A few dressed operators in place of all of T1 and T2: 10 electrons in 8 orbitals of the molecule C=NC=NO

The molecule C₂H₄N₂O (SMILES C=NC=NO, with its heavy atoms numbered from the left). Bond lengths in Å: C3–N4 1.27; C3–H8 1.08. We keep 10 electrons in 8 atom-centred combinations of RHF/6-31G* orbitals, and freeze the other 28. They are 1 = sp(C3→N4), 2 = sp(N4→C3), 3 = sp(C3→H8), 4 = s(H8), 5 = sp(N4), 6 = p(O), 7 = p(C3), 8 = p(N4).

H = Σ h_pq E_pq + ½ Σ (pq|rs)(E_pq E_rs − δ_qr E_ps), where E_pq = a_p†a_q + b_p†b_q, and a and b annihilate up and down electrons. Our bounds are for this finite model, defined by these rounded integrals, with h_pq = h_qp, (pq|rs) = (qp|rs) = (rs|pq) and all others zero. Repulsion integrals under 6 were replaced by their mean field. All energies are in millihartree.
h11 = −4295, h22 = −5078, h33 = −3983, h44 = −2937, h55 = −4510, h66 = −3431, h77 = −3757, h88 = −4517, h12 = −715, h13 = −171, h14 = −111, h15 = −11, h16 = 3, h17 = 3, h18 = −2, h23 = 49, h24 = −60, h25 = −168, h26 = −8, h27 = −2, h28 = 3, h34 = −407, h35 = −34, h36 = 3, h37 = 8, h38 = −1, h45 = 3, h46 = −1, h47 = −9, h48 = −2, h56 = 9, h57 = −4, h67 = 10, h68 = −85, h78 = −147
(11|11) = 818, (11|22) = 596, (11|33) = 649, (11|44) = 370, (11|55) = 397, (11|66) = 254, (11|77) = 620, (11|88) = 448, (22|22) = 1015, (22|33) = 426, (22|44) = 282, (22|55) = 641, (22|66) = 327, (22|77) = 433, (22|88) = 736, (33|33) = 832, (33|44) = 506, (33|55) = 314, (33|66) = 208, (33|77) = 616, (33|88) = 343, (44|44) = 808, (44|55) = 242, (44|66) = 159, (44|77) = 375, (44|88) = 247, (55|55) = 775, (55|66) = 312, (55|77) = 316, (55|88) = 640, (66|66) = 783, (66|77) = 220, (66|88) = 335, (77|77) = 610, (77|88) = 360, (88|88) = 716
(12|12) = 19, (13|13) = 59, (14|14) = 8, (15|15) = 19, (17|17) = 77, (18|18) = 6, (23|23) = 8, (25|25) = 38, (28|28) = 90, (34|34) = 15, (37|37) = 68, (58|58) = 80, (78|78) = 7
(11|12) = 36, (11|13) = 12, (11|14) = 28, (11|15) = −67, (11|25) = 11, (11|34) = −24, (22|12) = 24, (22|13) = 16, (22|14) = 19, (22|15) = −12, (22|23) = −42, (22|25) = 21, (22|34) = −10, (22|35) = 10, (22|68) = −10, (33|13) = 25, (33|15) = −43, (33|23) = 26, (33|25) = 17, (33|35) = −15, (33|78) = −12, (44|13) = 19, (44|14) = −31, (44|15) = −12, (44|23) = 15, (44|25) = 14, (44|34) = 25, (44|35) = −9, (44|45) = −7, (55|12) = −12, (55|13) = 20, (55|14) = 10, (55|15) = 41, (55|23) = −19, (55|25) = 13, (55|45) = 10, (55|68) = −6, (55|78) = −12, (66|14) = 8, (66|15) = 6, (66|23) = −15, (66|25) = −17, (66|34) = −6, (77|12) = 9, (77|13) = 11, (77|14) = 14, (77|15) = −46, (77|23) = 10, (77|25) = 13, (77|34) = −11, (88|13) = 14, (88|14) = 13, (88|15) = 14, (88|23) = −28, (88|25) = 21, (88|78) = −7
(12|15) = −8, (12|78) = 7, (13|14) = −8, (13|15) = 7, (13|25) = 10, (13|34) = 6, (17|18) = 12, (17|28) = 26, (17|37) = 37, (17|57) = −11, (17|58) = 12, (18|28) = 8, (18|58) = 9, (27|28) = 7, (28|37) = 9, (28|38) = −6, (28|58) = 47, (37|38) = −6, (37|57) = −7, (37|58) = 8, (57|58) = −7

Can we bound the energy E of the lowest singlet to within 0.7 with a few well-chosen sums of cubic operators? The variational 2-RDM (two-electron reduced density matrix) lower bound, or bootstrap, is a semidefinite program. Its unknowns are the one- and two-body moments (expectation values), and it minimizes ⟨H⟩ under conditions that the true state meets. The moments that it finds, the minimizer, need not be those of any state. They can be taken real, and averaged over spin rotations. We start with the sum rules ⟨N⟩ = 10, ⟨E_pq N⟩ = 10⟨E_pq⟩ and ⟨S²⟩ = 0, and with ⟨O†O⟩ ≥ 0 for every O that removes two electrons (the P condition), adds two (Q) or moves one (G). The three-index conditions T1 and T2 are large, so we impose them only on a few chosen operators, such as eigenvectors of their matrices at the current minimizer. Each can give a separate inequality, or a row of a small matrix, which covers their combinations too. At each step we try further conditions, shortlist them by their results, and from that list keep the cheapest that meets the target, or else the cheapest that gains at least half as much as the best.

For orbital 1, say, α1 = a1†a1, β1 = b1†b1, α1′ = 1 − α1, n1 = E11, q1 = n1 − 1, and S1 is its spin. A configuration lists the number of electrons in each orbital. The upper bound comes from a trial state, here the lowest singlet eigenvector, at −25130.32. Its main configurations, with their weights rounded down, are 11112211 19.3%, 02112211 10.3%, 11202211 9.0%, 11112202 7.2%, 20112211 5.5%, 02202211 5.3%. Numbers are computed in floating point unless they are called proved. Proved bounds are rounded outwards. Unproved energies and gains can be off by 1 in their last digit, as we round them so that they add up. Working uses the printed numbers, an expectation value given without working uses the unrounded moments, and a 0 may be a small number rounded.

Step 1. P, Q and G give −25136.37, which leaves a gap of 6.05. We show a few of the moments, rounded, in units of 10⁻⁴. We mostly pick ones that differ a lot from the trial state's, or that a test below depends on.
moment | meaning | trial state | minimizer
S3·S4 | spin correlation of sp(C3→H8) and s(H8) | −4275 | −4342
S3·S7 | spin correlation of sp(C3→H8) and p(C3) | 172 | 271
S3·S8 | spin correlation of sp(C3→H8) and p(N4) | −174 | −273
S4·S7 | spin correlation of s(H8) and p(C3) | −188 | −295
S4·S8 | spin correlation of s(H8) and p(N4) | 164 | 269
E25 | an electron from sp(N4) to sp(N4→C3) | 9 | 30
E31 | an electron from sp(C3→N4) to sp(C3→H8) | −178 | −175
Against the trial state, the minimizer changes the terms of H that move no electrons by −8.7. Among the others, it saves most on moving an electron from sp(C3→N4) to sp(C3→H8) (−0.9), then an electron from sp(N4) to sp(N4→C3) (−0.8), then two electrons from sp(C3→N4) and sp(C3→H8) to p(C3) (−0.5).

Erdahl's T1 condition is ⟨O†O + OO†⟩ ≥ 0 for any sum O of products of three annihilators. The three-body terms cancel. T2 is like T1, but for products of a creator followed by two annihilators.
We count one eigenvector for each spin multiplet, and mark the quartets with a star. T1's lowest eigenvalues are −35, −32, −29, −28, −26, −25, −24, −19, −19, −18, −17, −17, −16, −14. T2's lowest eigenvalues are −50, −49, −49, −48, −46, −45, −44, −42, −41, −40, −38, −37, −36, −36.

To find the numbered tests, we scan thousands of simple three-index inequalities at the minimizer, and pick a few that it breaks, favouring short ones with a large estimated gain.

(1) This tests the amplitude for moving two electrons from sp(N4) and p(C3) to sp(C3→H8) and p(N4) with the T2 operators u = b7†a3a4, v = b8†a4a5 and w = b3†a4a8, writing (u,v) for ⟨u†v + vu†⟩.
(u,u) = ⟨α3α4β7′ + α3′α4′β7⟩ = ⟨β7 + α3α4 − α3β7 − α4β7⟩ = 4438 + 32 − 2387 − 2066 = 17
(v,v) = ⟨α4α5β8′ + α4′α5′β8⟩ = ⟨α4 − α4α5′ − α4β8 + α5′β8⟩ = 4355 − 39 − 2403 + 36 = 1949
(w,w) = ⟨β3′α4α8 + β3α4′α8′⟩ = ⟨β3 − β3α4 − β3α8 + α4α8⟩ = 5674 − 2927 − 3410 + 2582 = 1919
(u,v) = ⟨a3†b8†b7a5⟩ = 188
(u,w) = ⟨a8†b7†b3a3⟩ = 124
(v,w) = ⟨−a8†b8†b3a5⟩ = −16
For O = 20u − 2v − w, (O,O) = 400(17) + 4(1949) + 1919 − 80(188) − 40(124) + 4(−16) = −3549, which is impossible. The trial state gives 3487. Mixing in 3549/7036 ≈ 50% of the trial state would repair it, so alone it can close at most that much of the gap.

T2′ extends T2 by letting each of its two squares add its own single annihilators, on any of the same orbitals, to O. Three sets in braces give the orbitals for each of O's three factors.
A condition's cost is its number of Lagrange multipliers: one for an equation or inequality, and r(r + 1)/2 for each spin block with r rows, which makes 6304 for P, Q and G. Its gain is the rise in the bound when we add it and solve again.
To search for good orbitals for a type of condition, we estimate the gains of many choices, solve with up to three of the most promising, and list the best. Other candidates may just take the orbitals of a numbered test. In all we solve with 12 conditions, and list 11.
condition | cost | gain
lowest T1 eigenvector | 1 | 0.38
lowest T2 eigenvector | 1 | 0.59
(1) alone | 1 | 0.12
12 lowest T1 eigenvectors as separate inequalities | 12 | 1.22
12 lowest T2 eigenvectors as separate inequalities | 12 | 1.33
24 lowest T2 eigenvectors as separate inequalities | 24 | 1.60
12 lowest T1 eigenvectors as one matrix | 78 | 1.71
12 lowest T2 eigenvectors as one matrix | 78 | 1.72
24 lowest T1 eigenvectors as one matrix | 237 | 2.29
T2′ on the commutators [H, a_p] | 300 | 0.00
T2 on {3,4,7,8}†{4}{3,4,5,7} | 484 | 0.48
We keep the 12 lowest T2 eigenvectors as separate inequalities, and the gap falls to 4.72.

Step 2.
moment | meaning | trial state | minimizer
S1·S8 | spin correlation of sp(C3→N4) and p(N4) | −189 | −235
S2·S7 | spin correlation of sp(N4→C3) and p(C3) | −192 | −238
S3·S4 | spin correlation of sp(C3→H8) and s(H8) | −4275 | −4311
E31 | an electron from sp(C3→N4) to sp(C3→H8) | −178 | −189
E87q3 | an electron from p(C3) to p(N4), times excess electrons in sp(C3→H8) | 1229 | 1255

T1's lowest eigenvalues are −25, −25, −21, −20, −20, −18, −17, −15, −14, −12, −11, −11*, −9.9, −9.1. T2's lowest eigenvalues are −38, −37, −34, −33, −32, −31, −30, −29, −29, −27, −26, −25*, −25, −25. The lowest eigenvector of T2 begins 0.28 a8†b7a7 + 0.26 b7†b8b7 + 0.26 a7†b8a7 − 0.25 a3†a7b4 − 0.24 a4†a7b3. These terms carry 33% of its weight, and on their own give ⟨O†O + OO†⟩ = 609, so the small terms are what makes it negative.

(2) This tests the amplitude for moving an electron from p(C3) to p(N4) with the T2 operators u = b8†a3a4 and v = b7†a3a4.
(u,u) = ⟨α3α4β8′ + α3′α4′β8⟩ = ⟨β8 + α3α4 − α3β8 − α4β8⟩ = 5787 + 35 − 3387 − 2428 = 7
(v,v) = ⟨α3α4β7′ + α3′α4′β7⟩ = ⟨β7 + α3α4 − α3β7 − α4β7⟩ = 4441 + 35 − 2409 − 2047 = 20
(u,v) = ⟨b8†b7 − b8†b7α3 − b8†b7α4⟩ = 4506 − 2560 − 1966 = −20
For O = 3u + 2v, (O,O) = 9(7) + 4(20) + 12(−20) = −97, which is impossible. The trial state gives 71. So alone it can close at most 97/168 ≈ 58% of the gap.

We solve with 11 conditions, and list 10.
condition | cost | gain
lowest T1 eigenvector | 1 | 0.24
lowest T2 eigenvector | 1 | 0.23
(2) alone | 1 | 0.06
12 lowest T1 eigenvectors as separate inequalities | 12 | 0.59
12 lowest T2 eigenvectors as separate inequalities | 12 | 0.66
24 lowest T1 eigenvectors as separate inequalities | 24 | 0.63
12 lowest T1 eigenvectors as one matrix | 67 | 0.93
12 lowest T2 eigenvectors as one matrix | 67 | 0.95
T1 on {3}{1,2}{2,3,4,5,7} | 181 | 0.29
12 lowest T2 eigenvectors in one matrix with those kept | 277 | 1.39
We keep the 12 lowest T2 eigenvectors as one matrix, and the gap falls to 3.77.

Step 3. The unit is now 10⁻⁵.
moment | meaning | trial state | minimizer
S1·S4 | spin correlation of sp(C3→N4) and s(H8) | −619 | −401
S1·S8 | spin correlation of sp(C3→N4) and p(N4) | −1887 | −2221
S3·S4 | spin correlation of sp(C3→H8) and s(H8) | −42754 | −43040
E31 | an electron from sp(C3→N4) to sp(C3→H8) | −1779 | −1823
E31E42 | electrons from sp(C3→N4) to sp(C3→H8) and from sp(N4→C3) to s(H8) | 523 | 1291

T1's lowest eigenvalues are −176, −158, −140, −127, −112, −107, −103, −84, −79, −75*, −71*, −66, −59, −56. T2's lowest eigenvalues are −240, −234, −229, −224, −211, −206, −199, −196, −185, −180, −174, −166, −163*, −159. The lowest eigenvector of T2 begins 0.37 b3†b2b1 + 0.30 b4†b2b1 − 0.24 b1†b4b3 + 0.23 a3†b2a1 + 0.21 a4†a2b1. These terms carry 38% of its weight, and on their own give ⟨O†O + OO†⟩ = 2538.

(3) This tests the amplitude for moving an electron from sp(N4) to sp(C3→H8) with the T1 operators u = a3a4a7, v = a1a2a7 and w = a4a5a7.
(u,u) = ⟨α3α4α7 + α3′α4′α7′⟩ = ⟨1 − α3 − α4 − α7 + α3α4 + α3α7 + α4α7⟩ = 44
(v,v) = ⟨α1α2α7 + α1′α2′α7′⟩ = ⟨1 − α1 − α2 − α7 + α1α2 + α1α7 + α2α7⟩ = 48
(w,w) = ⟨α4α5α7 + α4′α5′α7′⟩ = ⟨α5′ − α4α5′ + α4α7 − α5′α7⟩ = 18974
(u,v) = ⟨a3†a4†a2a1⟩ = 20
(u,w) = ⟨a3†a5 − a3†a5α4 − a3†a5α7⟩ = −1138
(v,w) = ⟨a1†a2†a5a4⟩ = −13
For O = 16u − 4v + w, (O,O) = 256(44) + 16(48) + 18974 − 128(20) + 32(−1138) − 8(−13) = −7866, which is impossible. The trial state gives 10041.

Eigenvectors halfway to the trial state are taken at the mean of its moments and the minimizer's.
We solve with 12 conditions, and list 11.
condition | cost | gain
(3) with any coefficients | 6 | 0.04
12 lowest T1 eigenvectors as separate inequalities | 12 | 0.50
12 lowest T2 eigenvectors as separate inequalities | 12 | 0.53
24 lowest T1 eigenvectors as separate inequalities | 24 | 0.56
12 lowest T1 eigenvectors as one matrix | 58 | 0.64
12 lowest T1 eigenvectors halfway to the trial state as one matrix | 58 | 0.81
12 lowest T2 eigenvectors as one matrix | 78 | 0.76
24 lowest T2 eigenvectors as one matrix | 205 | 0.99
T2′ on the commutators [H, a_p] | 300 | 0.00
T2 on {2,3,4}†{1,2}{3,4} | 378 | 0.06
12 lowest T2 eigenvectors in one matrix with those kept | 631 | 1.17
We keep the 12 lowest T1 eigenvectors halfway to the trial state as one matrix, and the gap falls to 2.96.

Step 4.
moment | meaning | trial state | minimizer
S1·S8 | spin correlation of sp(C3→N4) and p(N4) | −1887 | −2140
S2·S8 | spin correlation of sp(N4→C3) and p(N4) | 1737 | 1938
S3·S4 | spin correlation of sp(C3→H8) and s(H8) | −42754 | −42945
E25 | an electron from sp(N4) to sp(N4→C3) | 86 | 140
E41E32 | electrons from sp(C3→N4) to s(H8) and from sp(N4→C3) to sp(C3→H8) | 581 | 1206
Against the trial state, the minimizer changes the terms of H that move no electrons by −3.84. Among the others, it saves most on moving an electron from sp(N4) to sp(N4→C3) (−0.39), then an electron from sp(N4) to sp(C3→H8) (−0.31), then a pair from sp(C3→N4) to sp(C3→H8) (−0.29).

T1's lowest eigenvalues are −126, −105, −101, −99, −87, −84, −77, −74*, −70, −66*, −64, −57, −53, −48. T2's lowest eigenvalues are −187, −179, −174, −161, −158, −157, −151, −147, −145, −140, −132, −130, −127, −124. The lowest eigenvector of T2 begins 0.46 b1†b4b3 + 0.28 a1†b4a3 + 0.19 a3†b4a1 + 0.18 a1†a4b3 − 0.17 b2†b4b3. These terms carry 39% of its weight, and on their own give ⟨O†O + OO†⟩ = 1054.

(4) This tests the amplitude for moving an electron from p(C3) to p(N4) with the T1 operators u = a3a4a7, v = a1a2a7 and w = a3a4a8.
(u,u) = ⟨α3α4α7 + α3′α4′α7′⟩ = ⟨1 − α3 − α4 − α7 + α3α4 + α3α7 + α4α7⟩ = 56
(v,v) = ⟨α1α2α7 + α1′α2′α7′⟩ = ⟨1 − α1 − α2 − α7 + α1α2 + α1α7 + α2α7⟩ = 44
(w,w) = ⟨α3α4α8 + α3′α4′α8′⟩ = ⟨1 − α3 − α4 − α8 + α3α4 + α3α8 + α4α8⟩ = 243
(u,v) = ⟨a3†a4†a2a1⟩ = −24
(u,w) = ⟨−a8†a7 + a8†a7α3 + a8†a7α4⟩ = 142
(v,w) = 0
For O = 2u + v − w, (O,O) = 4(56) + 44 + 243 + 4(−24) − 4(142) − 2(0) = −153, which is impossible. The trial state gives 170.

We solve with 11 conditions, and list 10.
condition | cost | gain
(4) with any coefficients | 6 | 0.03
12 lowest T1 eigenvectors as separate inequalities | 12 | 0.35
12 lowest T2 eigenvectors as separate inequalities | 12 | 0.43
24 lowest T1 eigenvectors as separate inequalities | 24 | 0.36
24 lowest T2 eigenvectors as separate inequalities | 24 | 0.52
12 lowest T1 eigenvectors as one matrix | 58 | 0.45
12 lowest T2 eigenvectors as one matrix | 78 | 0.58
T1 on {4}{7,8}{1,3,4,5} | 126 | 0.09
12 lowest T1 eigenvectors in one matrix with those kept | 220 | 0.58
12 lowest T2 eigenvectors in one matrix with those kept | 631 | 0.73
We keep the 12 lowest T2 eigenvectors as separate inequalities, and the gap falls to 2.53.

Step 5. The unit is now 10⁻⁴.
moment | meaning | trial state | minimizer
S3·S7 | spin correlation of sp(C3→H8) and p(C3) | 172 | 191
S4·S7 | spin correlation of s(H8) and p(C3) | −188 | −209
S4·S8 | spin correlation of s(H8) and p(N4) | 164 | 180
E25 | an electron from sp(N4) to sp(N4→C3) | 9 | 11
E35 | an electron from sp(N4) to sp(C3→H8) | 652 | 665

T1's lowest eigenvalues are −8.3, −7.4, −7.0, −6.1, −5.9, −5.5, −5.2, −4.4*, −4.2, −4.0, −3.5, −3.3*, −2.9, −2.2. T2's lowest eigenvalues are −14, −14, −12, −12, −12, −11, −11, −11, −10, −9.7, −9.4, −9.2, −8.9, −8.7. The lowest eigenvector of T2 begins 0.37 a4†b3a3 − 0.29 b3†b4b3 − 0.23 a3†a4b3 + 0.20 b4†b4b3 − 0.16 b8†b4b3. These terms carry 34% of its weight, and on their own give ⟨O†O + OO†⟩ = 1293.

We solve with 10 conditions, and list 9.
condition | cost | gain
12 lowest T1 eigenvectors as separate inequalities | 12 | 0.18
12 lowest T2 eigenvectors as separate inequalities | 12 | 0.21
12 lowest T1 eigenvectors as one matrix | 58 | 0.24
12 lowest T2 eigenvectors halfway to the trial state as one matrix | 67 | 0.38
12 lowest T2 eigenvectors as one matrix | 78 | 0.27
24 lowest T1 eigenvectors as one matrix | 192 | 0.36
12 lowest T1 eigenvectors in one matrix with those kept | 220 | 0.36
T1 on {3,4}{1,2,3,4}{1,2,4,5} | 510 | 0.04
12 lowest T2 eigenvectors in one matrix with those kept | 1129 | 0.63
We keep the 12 lowest T2 eigenvectors halfway to the trial state as one matrix, and the gap falls to 2.15.

Step 6.
moment | meaning | trial state | minimizer
S1·S3 | spin correlation of sp(C3→N4) and sp(C3→H8) | 57 | 77
S2·S3 | spin correlation of sp(N4→C3) and sp(C3→H8) | −63 | −84
S4·S7 | spin correlation of s(H8) and p(C3) | −188 | −219
E25 | an electron from sp(N4) to sp(N4→C3) | 9 | 16
E71E73 | electrons from sp(C3→N4) to p(C3) and from sp(C3→H8) to p(C3) | −29 | −64

T1's lowest eigenvalues are −6.1, −5.5, −5.3, −4.8, −4.7, −4.4, −3.8, −3.4, −3.3*, −3.2, −2.9, −2.4*, −2.3, −1.8. T2's lowest eigenvalues are −11, −11, −10, −9.6, −9.1, −8.8, −8.6, −8.3, −8.2, −7.9, −7.4, −7.1, −7.1, −6.8.

condition | cost | gain
12 lowest T1 eigenvectors as separate inequalities | 12 | 0.15
12 lowest T2 eigenvectors as separate inequalities | 12 | 0.24
12 lowest T1 eigenvectors as one matrix | 58 | 0.20
12 lowest T2 eigenvectors as one matrix | 78 | 0.34
12 lowest T2 eigenvectors halfway to the trial state as one matrix | 78 | 0.49
23 lowest T1 eigenvectors as one matrix | 200 | 0.28
12 lowest T1 eigenvectors in one matrix with those kept | 220 | 0.30
T2 on {1,2,5}†{1,2}{7,8} | 378 | 0.00
12 lowest T2 eigenvectors in one matrix with those kept | 1714 | 0.76
We keep the 12 lowest T2 eigenvectors halfway to the trial state as one matrix, and the gap falls to 1.66.

We stop here, at our limit of six steps.

These six additions cost 294, and fall short of the target. Leaving out each addition in turn would lose 0.00, 0.13, 0.76, 0.07, 0.78 and 0.49. For comparison, P, Q and G would leave 1.60 with all of T1 at a cost of 15792, or 0.14 with all of T2′ at a cost of 164856.

For the conditions that we kept, the Lagrange multipliers write H as a constant plus terms with nonnegative expectation values (a sum-of-squares certificate, too long to print). Rounding them and the trial state, checking in exact arithmetic and rounding the result outwards proves −25131.98 ≤ E ≤ −25130.31.
Evaluating the certificate in the trial state shows where the remaining gap is, rounded so as to add up: 0.03 in P, 0.25 in Q, 0.57 in G, 0.14 in step 2's addition, 0.19 in step 3's addition, 0.10 in step 4's addition, 0.22 in step 5's addition and 0.16 in step 6's addition. The other condition has under 0.01.